Ising model on the simple cubic lattice, with J₁, J₂, J₃ and J₄

The infinite simple cubic lattice consists of the integer points (x, y, z), with metric R² = x² + y² + z². Each site has a spin σ = ±1, and H = Σ J σᵢσⱼ, counting each pair once, with couplings labelled by symmetry class.

class | R² | example | pairs per site
1 | 1 | (0,0,0) to (1,0,0) | 3
2 | 2 | (0,0,0) to (1,1,0) | 6
3 | 3 | (0,0,0) to (1,1,1) | 4
4 | 4 | (0,0,0) to (2,0,0) | 3

Bound the ground-state energy per site, E₀, for (J₁, J₂, J₃, J₄) = (−3, 1, 1, 2), (−8, −4, 4, 5), (10, −7, −3, 11), (4, 4, 1, 1), (20, −3, −8, 2), (4, −1, −4, 3), (5, 2, 1, 1) and (−5, 2, −1, 1).

With spatial averages C = ⟨σᵢσⱼ⟩, the energy per site is E = 3J₁C₁ + 6J₂C₂ + 4J₃C₃ + 3J₄C₄. An inequality that holds in every state of a small cluster can be averaged over all the cluster's symmetry images. That makes it a linear constraint on these moments in any configuration, periodic or not. Below, a, b, c, … are the values on a cluster's sites, in order, and brackets give the classes of their pairs. Each step adds a constraint that the last optimum violates, and minimizes E again. The steps were picked from a wider search, with the final certificate known.

For (−3, 1, 1, 2), E = −9C₁ + 6C₂ + 4C₃ + 6C₄. Term by term, E ≥ −25 at the moments (C₁, C₂, C₃, C₄) = (1, −1, −1, −1).
On the straight row a (0,0,0), b (1,0,0), c (2,0,0) [ab, bc in class 1; ac in 4], ⟨(a−b+c)²⟩ = 3 − 4C₁ + 2C₄ ≥ 1, as the sum is odd, so L₁ = 1 − 2C₁ + C₄ ≥ 0. It was −2 at the last optimum; now linear programming gives E ≥ −16 at (0, −1, −1, −1).
On the right triangle a (0,0,0), b (2,0,0), c (1,1,0) [ac, bc in 2; ab in 4], (a+b+c)² ≥ 1 gives L₂ = 1 + 2C₂ + C₄ ≥ 0. It was −2; now E ≥ −13 at (1, −1, −1, 1).
On (0,0,0), (1,0,0), (0,1,0) [ab, ac in 1; bc in 2], (b+c−a)² ≥ 1 gives L₃ = 1 − 2C₁ + C₂ ≥ 0. It was −2; now E ≥ −11 at (1/3, −1/3, −1, −1/3).
On (0,0,0), (2,0,0), (1,1,1) [ac, bc in 3; ab in 4], (a+b+c)² ≥ 1 gives L₄ = 1 + 2C₃ + C₄ ≥ 0. It was −4/3; now E ≥ −25/3 at (1/3, −1/3, −1/3, −1/3).
On the centred square a (0,−1,0), b (−1,0,0), c (0,0,0), d (1,0,0), e (0,1,0) [ac, bc, cd, ce in 1; ab, ad, be, de in 2; ae, bd in 4], ⟨(a+b−c+d+e)²⟩ = 5 − 8C₁ + 8C₂ + 4C₄ ≥ 1, so L₅ = 1 − 2C₁ + 2C₂ + C₄ ≥ 0. It was −2/3; now E ≥ −13/2 at (1/2, 0, −1/2, 0).
On a (−1,0,0), b (0,0,0), c (1,0,0), d (0,−1,1), e (0,1,1) [ab, bc in 1; bd, be in 2; ad, ae, cd, ce in 3; ac, de in 4], ⟨(a−b+c+d+e)²⟩ = 5 − 4C₁ − 4C₂ + 8C₃ + 4C₄ ≥ 1, so L₆ = 1 − C₁ − C₂ + 2C₃ + C₄ ≥ 0. It was −1/2; now E ≥ −6 at (0, 0, 0, −1).
The certificate is E + 6 = (1/2)L₂ + (7/2)L₅ + 2L₆, in which no term is negative. From above, a search of periodic cells suggests σ = −1 only where x + y − z ≡ 0, 1 mod 4 (4-site cell). Per cell 6 of 12, 12 of 24, 8 of 16 and 12 of 12 pairs are antiparallel, which matches the optimum, so E₀ = −6.
Relative to the ordering energy (a uniformly random configuration’s energy minus this one’s), 6, the gap went 317%, 167%, 117%, 83%, 39%, 8.3%, 0, and dropping one constraint reopens it to 39% (L₅) or 8.3% (L₆). Dropping just L₂ costs nothing. For general couplings the multipliers are (3J₁ − 6J₂ − 8J₃ + 12J₄)/2 on L₂, 6J₂ + 6J₃ − 6J₄ on L₄, (6J₂ + 4J₃ − 3J₁ − 6J₄)/2 on L₅ and 6J₄ − 6J₂ − 4J₃ on L₆. Varying J₃ alone, the proof holds for 1 ≤ J₃ ≤ 9/8.

For (−8, −4, 4, 5), E = −24C₁ − 24C₂ + 16C₃ + 15C₄. With L₁ to L₆, E ≥ −33 at (1, 1, 0, 1).
On (0,0,0), (1,1,0), (0,0,1) [ac in 1; ab in 2; bc in 3], (b+c−a)² ≥ 1 gives L₇ = 1 − C₁ − C₂ + C₃ ≥ 0. It was −1; now E ≥ −95/3 at (1/3, 1, 1/3, −1/3).
On the sites of L₂, (a+b−c)² ≥ 1 gives L₈ = 1 − 2C₂ + C₄ ≥ 0. It was −4/3; now E ≥ −24 at (1/2, 1/2, 0, 0).
On a (−1,0,0), b (0,0,0), c (1,0,0), d (0,1,0), e (0,1,1) [ab, bc, bd, de in 1; ad, be, cd in 2; ae, ce in 3; ac in 4], ⟨(a−b+c−d+e)²⟩ = 5 − 4C₁ − 6C₂ + 4C₃ + 2C₄ ≥ 1, so L₉ = 2 − 2C₁ − 3C₂ + 2C₃ + C₄ ≥ 0. It was −1/2; now E ≥ −21 at (1/3, 1/3, 0, −1/3).
The certificate is E + 21 = 5L₁ + 2L₆ + 2L₈ + 6L₉. Take σ = −1 only where x + y − z ≡ 0, 1, 2 mod 6 (6-site cell). Per cell 6 of 18, 12 of 36, 12 of 24 and 12 of 18 pairs are antiparallel, which matches the optimum, so E₀ = −21.
Relative to the ordering energy, 21, the gap went 57%, 51%, 14%, 0, and dropping one constraint reopens it to 13% (L₁), 3.8% (L₆), 9.5% (L₈) or 14% (L₉). For general couplings the multipliers are J₂ + J₄ − J₁ − J₃ on L₁, J₁ + 2J₂ + 2J₃ + 2J₄ on L₆, J₁ − J₂ − J₃ + 2J₄ on L₈ and −J₁ − 2J₂ − 2J₄ on L₉. Varying J₃ alone, the proof holds for 3 ≤ J₃ ≤ 6. Below 3 the structure is beaten by σ = +1 everywhere, with moments (1, 1, 1, 1).

For (10, −7, −3, 11), E = 30C₁ − 42C₂ − 12C₃ + 33C₄. With L₁ to L₉, E ≥ −75 at (−1, 0, 1, −1).
On the sites of L₁, (a+b+c)² ≥ 1 gives L₁₀ = 1 + 2C₁ + C₄ ≥ 0. It was −2; now E ≥ −51 at (−1, 1, 1, 1).
On the sites of L₇, (a−b+c)² ≥ 1 gives L₁₁ = 1 + C₁ − C₂ − C₃ ≥ 0. It was −2; now E ≥ −45 at (0, 0, 1, −1).
On the sites of L₄, (a+b−c)² ≥ 1 gives L₁₂ = 1 − 2C₃ + C₄ ≥ 0. It was −2; now E ≥ −39 at (−1/3, 1/3, 1/3, −1/3).
On the sites of L₆, ⟨(a+b+c−d−e)²⟩ = 5 + 4C₁ − 4C₂ − 8C₃ + 4C₄ ≥ 1, so L₁₃ = 1 + C₁ − C₂ − 2C₃ + C₄ ≥ 0. It was −2/3; now E ≥ −36 at (−1/2, 1/2, 0, 0).
On the sites of L₉, ⟨(a+b+c−d−e)²⟩ = 5 + 4C₁ − 6C₂ − 4C₃ + 2C₄ ≥ 1, so L₁₄ = 2 + 2C₁ − 3C₂ − 2C₃ + C₄ ≥ 0. It was −1/2; now E ≥ −35 at (−1/3, 1/3, 0, −1/3).
The certificate is E + 35 = 16L₈ + 11L₁₀ + 4L₁₃ + 2L₁₄. Take σ = −1 only where x + y − z ≡ 0 mod 3 (3-site cell). Per cell 6 of 9, 6 of 18, 6 of 12 and 6 of 9 pairs are antiparallel, which matches the optimum, so E₀ = −35.
Relative to the ordering energy, 35, the gap went 114%, 46%, 29%, 11%, 2.9%, 0, and dropping one constraint reopens it to 18% (L₈), 25% (L₁₀), 4.6% (L₁₃) or 2.9% (L₁₄). As C₃ = (1/4)L₈ + (1/4)L₁₀ − (1/2)L₁₃, any configuration within ε of E₀ has −(1/8)ε ≤ C₃ ≤ (1/44)ε.

For (4, 4, 1, 1), E = 12C₁ + 24C₂ + 4C₃ + 3C₄. With L₁ to L₁₄, E ≥ −37 at (−1, −1, −1, 1).
On (1,0,0), (0,1,0), (0,0,1) [all pairs in class 2], (a+b+c)² ≥ 1 gives L₁₅ = 1 + 3C₂ ≥ 0. It was −2; now E ≥ −21 at (−1, −1/3, −1, 1).
On the sites of L₃, (a+b+c)² ≥ 1 gives L₁₆ = 1 + 2C₁ + C₂ ≥ 0. It was −4/3; now E ≥ −43/3 at (−1/3, −1/3, −1/3, −1/3).
On a (0,−1,0), b (−1,0,0), c (1,0,0), d (0,1,0), e (0,0,1) [ab, ac, ae, bd, be, cd, ce, de in 2; ad, bc in 4], ⟨(a+b+c+d+e)²⟩ = 5 + 16C₂ + 4C₄ ≥ 1, so L₁₇ = 1 + 4C₂ + C₄ ≥ 0. It was −2/3; now E ≥ −41/3 at (−1/3, −1/3, −2/3, 1/3).
On a (0,0,0), b (1,0,0), c (0,1,0), d (1,1,0), e (0,0,1), f (1,0,1), g (0,1,1) [ab, ac, ae, bd, bf, cd, cg, ef, eg in 1; ad, af, ag, bc, be, ce, df, dg, fg in 2; bg, cf, de in 3], ⟨(a+b+c+d+e+f+g)²⟩ = 7 + 18C₁ + 18C₂ + 6C₃ ≥ 1, so L₁₈ = 1 + 3C₁ + 3C₂ + C₃ ≥ 0. It was −5/3; now E ≥ −7 at (−4/15, −2/15, 1/5, −7/15).
The certificate is E + 7 = 3L₁₇ + 4L₁₈. Take σ = −1 only where 2y + z ≡ 0, 1 mod 4 (4-site cell). Per cell 6 of 12, 16 of 24, 8 of 16 and 4 of 12 pairs are antiparallel, and the moments are (0, −1/3, 0, 1/3), so E₀ = −7.
Relative to the ordering energy, 7, the gap went 429%, 200%, 105%, 95%, 0, and dropping one constraint reopens it to 29% (L₁₇) or 95% (L₁₈). The simpler choice of σ = −1 only where y + z ≡ 0 mod 2 (2-site cell) has moments (−1/3, −1/3, 1, 1), so the certificate's nonzero term is L₁₇ = 2/3, and it lies 3·(2/3) = 2 above the lower bound.

For (20, −3, −8, 2), E = 60C₁ − 18C₂ − 32C₃ + 6C₄. With L₁ to L₁₈, E ≥ −224/5 at (−3/5, 1/5, 1/5, 1/5).
On a (0,0,−1), b (1,−1,0), c (1,0,0), d (2,0,0), e (0,1,0), f (1,1,0), g (0,0,1) [bc, cd, cf, ef in 1; ac, ae, bd, ce, cg, df, eg in 2; ab, af, bg, fg in 3; ag, bf in 4; ad, be, de, dg in a further class 5, with R² = 5], ⟨(b+2c+d+e+2f−a−g)²⟩ = 13 + 20C₁ − 2C₂ − 12C₃ + 6C₄ ≥ 1, so L₁₉ = 6 + 10C₁ − C₂ − 6C₃ + 3C₄ ≥ 0. It was −4/5; now E ≥ −44 at (−2/3, 1/3, 0, 1/3).
The certificate is E + 44 = 3L₁₀ + 26L₁₁ + 9L₁₆ + L₁₉. Take σ = −1 only where 2x + 2y + z ≡ 0, 1 mod 4 (4-site cell). Per cell 10 of 12, 8 of 24, 8 of 16 and 4 of 12 pairs are antiparallel, which matches the optimum, so E₀ = −44.
Relative to the ordering energy, 44, the gap went 1.8%, 0, and dropping one constraint reopens it to 15% (L₁₁) or 1.8% (L₁₉). Dropping just L₁₀ or L₁₆ costs nothing. As C₁ = −2/3 + (1/4)L₁₀ + (1/2)L₁₁ + (5/12)L₁₆ − (1/12)L₁₉, any configuration within ε of E₀ has −2/3 − (1/12)ε ≤ C₁ ≤ −2/3 + (1/12)ε.

For (4, −1, −4, 3), E = 12C₁ − 6C₂ − 16C₃ + 9C₄. With L₁ to L₁₉, E ≥ −49/5 at (−11/25, 1/25, 1/5, −3/25).
On the centred octahedron a (0,0,−1), b (0,−1,0), c (−1,0,0), d (0,0,0), e (1,0,0), f (0,1,0), g (0,0,1) [ad, bd, cd, de, df, dg in 1; ab, ac, ae, af, bc, be, bg, cf, cg, ef, eg, fg in 2; ag, bf, ce in 4], ⟨(a+b+c+3d+e+f+g)²⟩ = 15 + 36C₁ + 24C₂ + 6C₄ ≥ 1, so L₂₀ = 7 + 18C₁ + 12C₂ + 3C₄ ≥ 0. It was −4/5; now E ≥ −29/3 at (−7/15, 2/15, 1/6, −1/15).
The certificate is E + 29/3 = (1/2)L₁₀ + 8L₁₃ + (1/6)L₂₀. Take σ = −1 only at (0,0,0), (1,1,0), (1,2,0), (0,3,0), (0,1,1), (1,1,1), (0,2,1), (1,3,1), (0,0,2), (0,2,2), (0,0,3), (0,3,3), with periods (1,0,2), (2,0,−2), (0,4,0) (24-site cell). Per cell 48 of 72, 72 of 144, 40 of 96 and 48 of 72 pairs are antiparallel, and the moments are (−1/3, 0, 1/6, −1/3), so E₀ = −29/3.
Relative to the ordering energy, 29/3, the gap went 1.4%, 0, and dropping one constraint reopens it to 2.3% (L₁₀), 32% (L₁₃) or 1.4% (L₂₀). The simpler choice of σ = −1 only where y + z ≡ 0 mod 2 (2-site cell) has moments (−1/3, −1/3, 1, 1), so the certificate's nonzero term is L₁₀ = 4/3, and it lies (1/2)·(4/3) = 2/3 above the lower bound.

For (5, 2, 1, 1), E = 15C₁ + 12C₂ + 4C₃ + 3C₄. With L₁ to L₂₀, E ≥ −71/11 at (−2/11, −1/11, −2/11, −7/11).
On the sites of L₅, ⟨(a+b+c+d+e)²⟩ = 5 + 8C₁ + 8C₂ + 4C₄ ≥ 1, so L₂₁ = 1 + 2C₁ + 2C₂ + C₄ ≥ 0. It was −2/11; now E ≥ −25/4 at (−1/4, 0, −1/4, −1/2).
On a (0,0,−1), b (1,0,−1), c (0,−1,0), d (1,−1,0), e (0,0,0), f (1,0,0), g (2,0,0), k (0,1,0), l (1,1,0), m (0,0,1), o (1,0,1) [ab, ae, bf, cd, ce, df, ef, ek, em, fg, fl, fo, kl, mo in 1; ac, af, ak, bd, be, bg, bl, cf, cm, de, dg, do, el, eo, fk, fm, gl, go, km, lo in 2; ad, al, bc, bk, co, dm, ko, lm in 3; am, bo, ck, dl, eg in 4; ag, ao, bm, cg, cl, dk, gk, gm in 5], ⟨(a+b+c+d+e+f−g+k+l+m+o)²⟩ = 11 + 24C₁ + 24C₂ + 16C₃ + 6C₄ ≥ 1, so L₂₂ = 5 + 12C₁ + 12C₂ + 8C₃ + 3C₄ ≥ 0. It was −3/2; now E ≥ −6 at (−1/3, 0, 0, −1/3).
The certificate is E + 6 = (3/2)L₁₀ + (8/3)L₁₈ + L₂₁ + (1/6)L₂₂. Take σ = −1 only where x + 2y − z ≡ 0, 1 mod 4 (4-site cell). Per cell 8 of 12, 12 of 24, 8 of 16 and 8 of 12 pairs are antiparallel, which matches the optimum, so E₀ = −6.
Relative to the ordering energy, 6, the gap went 7.6%, 4.2%, 0, and dropping one constraint reopens it to 4.2% (L₂₂). Dropping just L₁₀, L₁₈ or L₂₁ costs nothing. For general couplings the multipliers are (3J₁ − 6J₂)/2 on L₁₀, (4J₁ − 4J₃ − 8J₄)/3 on L₁₈, 3J₂ + 2J₄ − J₁ − 2J₃ on L₂₁ and (4J₃ + 2J₄ − J₁)/6 on L₂₂. Varying J₂ alone, the proof holds for 5/3 ≤ J₂ ≤ 5/2. Below 5/3 the structure is beaten by σ = −1 only where x + y + z ≡ 0 mod 2 (2-site cell, rock-salt order), with moments (−1, 1, −1, 1).

For (−5, 2, −1, 1), E = −15C₁ + 12C₂ − 4C₃ + 3C₄. With L₁ to L₂₂, E ≥ −32/3 at (1/3, −1/3, 2/3, 1/3).
On the sites of L₁₈, ⟨(a−b−c+d−e+f+g)²⟩ = 7 − 18C₁ + 18C₂ − 6C₃ ≥ 1, so L₂₃ = 1 − 3C₁ + 3C₂ − C₃ ≥ 0. It was −5/3; now E ≥ −25/4 at (1/4, 0, 1/4, −1/2).
On a (0,0,−1), b (1,0,−1), c (0,−1,0), d (1,−1,0), e (0,0,0), f (1,0,0), g (2,0,0), k (0,1,0), l (1,1,0), m (0,0,1), o (1,0,1), add these lines, whose means follow the arrows:
  fg − (ab + ae + bf + cd + ce + df + ef + ek + em + fl + fo + kl + mo) → −12C₁
  ac + af + ak + bd + be + bl + cf + cm + de + do + el + eo + fk + fm + km + lo − (bg + dg + gl + go) → 12C₂
  −(ad + al + bc + bk + co + dm + ko + lm) → −8C₃
  am + bo + ck + dl − eg → 3C₄
  ag + cg + gk + gm − (ao + bm + cl + dk) → 0, in class 5
Over 2¹¹ states the least sum is −5, so L₂₄ = 5 − 12C₁ + 12C₂ − 8C₃ + 3C₄ ≥ 0. It was −3/2; now E ≥ −6 at (1/3, 0, 0, −1/3).
The certificate is E + 6 = (3/2)L₁ + L₅ + (8/3)L₂₃ + (1/6)L₂₄. Take σ = −1 only where y − z ≡ 0, 1 mod 4 (4-site cell). Per cell 4 of 12, 12 of 24, 8 of 16 and 8 of 12 pairs are antiparallel, which matches the optimum, so E₀ = −6.
Relative to the ordering energy, 6, the gap went 78%, 4.2%, 0, and dropping one constraint reopens it to 8.6% (L₁), 4.2% (L₅), 17% (L₂₃) or 4.2% (L₂₄). As C₁ = 1/3 − (1/2)L₁ + (1/3)L₅ − (4/9)L₂₃ + (1/18)L₂₄, any configuration within ε of E₀ has 1/3 − (1/3)ε ≤ C₁ ≤ 1/3 + (1/3)ε.

The searches whose results were kept took 2 s.